Barta and Temple with polynomials for a Coulomb-plus-quadratic potential in a ball

(a) A particle in the unit ball, with ψ = 0 on the boundary, has H = −∇² + V with V = 1/r − 20r² (ħ²/2m = 1). E₀ is its lowest energy. Enclose E₀.
(b) As in (a), with V = 3/r − 20r².

Bounds are rounded outwards (lower ones down, upper ones up), the second level without V is rounded down, and energy variances are rounded up. Gaps and percentages come from the rounded numbers as printed.

(a) The ground state has no node, so work among radial states. Here ∇²ψ = ψ″ + 2ψ′/r, with weight r².

If ψ > 0 inside, Barta's inequality gives E₀ ≥ inf U, where U = Hψ/ψ.

For ψ = (1 − r)(1 + r) = 1 − r², Hψ = 1/r + 6 − r − 20r² + 20r⁴, and
  r(1 − r)(1 + r)(U − 3) = 1 + 3r − r² − 17r³ + 20r⁵ = (r − 7/10)²(41/25 + 62r/5 + 28r² + 20r³) + (r − 39/100)² + 443/10000 ≥ 0
so E₀ ≥ 3.

For ψ = (1 − r)(1 + r + r²) = 1 − r³, Hψ = 1/r + 12r − 21r² + 20r⁵, and
  r(1 − r)(1 + r + r²)(U − 18/5) = 1 − 18r/5 + 12r² − 21r³ + 18r⁴/5 + 20r⁶ = (81/25)(r − 5/9)² + r²(r − 3/5)²(933/40 + 24r + 20r²) + (15/8)r²(r − 11/25)² ≥ 0
so E₀ ≥ 18/5 = 3.6.

Without V the second level of this sector is 4π² > 39. As
  r(V + 19) = 1 + 19r − 20r³ = (1 − r)(1 + 20r + 20r²) ≥ 0
H's second level is E₁ ≥ 39 − 19 = 20 = ρ. If E₁ ≥ ρ, then (H − E₀)(H − ρ) ≥ 0, so a state of mean energy η < ρ and variance σ² gives Temple's bounds η − σ²/(ρ − η) ≤ E₀ ≤ η.

For ψ = 1 + r − 3r² + r³, (H − 6)ψ = −1/r + 13 − 21r − r² − 26r³ + 60r⁴ − 20r⁵. Averaging over the normalized measure, ⟨rⁿ⟩ = 3/(n + 3). Then
  ‖ψ‖² = ⟨1 + 2r − 5r² − 4r³ + 11r⁴ − 6r⁵ + r⁶⟩ = 1 + 3/2 − 3 − 2 + 33/7 − 9/4 + 1/3 = 25/84
  (ψ, (H − 6)ψ) = ⟨−1/r + 12 − 5r − 62r² + 49r³ + 16r⁴ + 117r⁵ − 226r⁶ + 120r⁷ − 20r⁸⟩ = −3/2 + 12 − 15/4 − 186/5 + 49/2 + 48/7 + 351/8 − 226/3 + 36 − 60/11 = −53/9240
  ‖(H − 6)ψ‖² = ⟨1/r² − 26/r + 211 − 544r + 467r² − 754r³ + 2693r⁴ − 2988r⁵ + 1396r⁶ − 3080r⁷ + 4640r⁸ − 2400r⁹ + 400r¹⁰⟩ = 3 − 39 + 211 − 408 + 1401/5 − 377 + 8079/7 − 2241/2 + 1396/3 − 924 + 13920/11 − 600 + 1200/13 = 88241/30030
so η = 6 + (−53/9240)/(25/84) = 16447/2750 and σ² = (88241/30030)/(25/84) − (53/2750)² < 9.88. Thus E₀ ≥ 16447/2750 − 9.88/(20 − 16447/2750) > 5.275.

So 5.275 ≤ E₀ ≤ 5.981, a gap of 6.7% of the kinetic energy (10.6). Numerically (uncertified) E₀ ≈ 5.8874. On the same scale the lower bounds 3.000, 3.600 and 5.275 miss it by 27%, 22% and 5.8%, and the upper by 0.88%.

(b) For ψ = (1 − r)(1 + 5r/2) = 1 + 3r/2 − 5r²/2, Hψ = 39/2 − 15r/2 − 20r² − 30r³ + 50r⁴, and
  (1 − r)(2 + 5r)(U − 37/5) = 121/5 − 186r/5 − 3r² − 60r³ + 100r⁴ = 100(r² − 3r/10 − 1/4)² + 38(r − 261/380)² + 89/3800 ≥ 0
so E₀ ≥ 37/5 = 7.4.

As
  r(V + 17) = 3 + 17r − 20r³ = (1 − r)(3 + 20r + 20r²) ≥ 0
H's second level is E₁ ≥ 39 − 17 = 22 = ρ.

For ψ = 1 + 2r − 5r² + 2r³, (H − 10)ψ = −1/r + 26 − 59r + 36r² − 60r³ + 100r⁴ − 40r⁵. Averaging over the normalized measure, ⟨rⁿ⟩ = 3/(n + 3). Then
  ‖ψ‖² = ⟨1 + 4r − 6r² − 16r³ + 33r⁴ − 20r⁵ + 4r⁶⟩ = 1 + 3 − 18/5 − 8 + 99/7 − 15/2 + 4/3 = 79/210
  (ψ, (H − 10)ψ) = ⟨−1/r + 24 − 2r − 214r² + 359r³ − 318r⁴ + 532r⁵ − 700r⁶ + 400r⁷ − 80r⁸⟩ = −3/2 + 24 − 3/2 − 642/5 + 359/2 − 954/7 + 399/2 − 700/3 + 120 − 240/11 = 188/1155
  ‖(H − 10)ψ‖² = ⟨1/r² − 52/r + 794 − 3140r + 5473r² − 7568r³ + 13656r⁴ − 18200r⁵ + 15520r⁶ − 14880r⁷ + 14800r⁸ − 8000r⁹ + 1600r¹⁰⟩ = 3 − 78 + 794 − 2355 + 16419/5 − 3784 + 40968/7 − 6825 + 15520/3 − 4464 + 44400/11 − 2000 + 4800/13 = 94582/15015
so η = 10 + (188/1155)/(79/210) = 9066/869 and σ² = (94582/15015)/(79/210) − (376/869)² < 16.6. Thus E₀ ≥ 9066/869 − 16.6/(22 − 9066/869) > 8.99.

So 8.99 ≤ E₀ ≤ 10.44, a gap of 13% of the kinetic energy (11.3). Numerically (uncertified) E₀ ≈ 9.959. On the same scale the lower bounds 7.40 and 8.99 miss it by 23% and 8.6%, and the upper by 4.3%.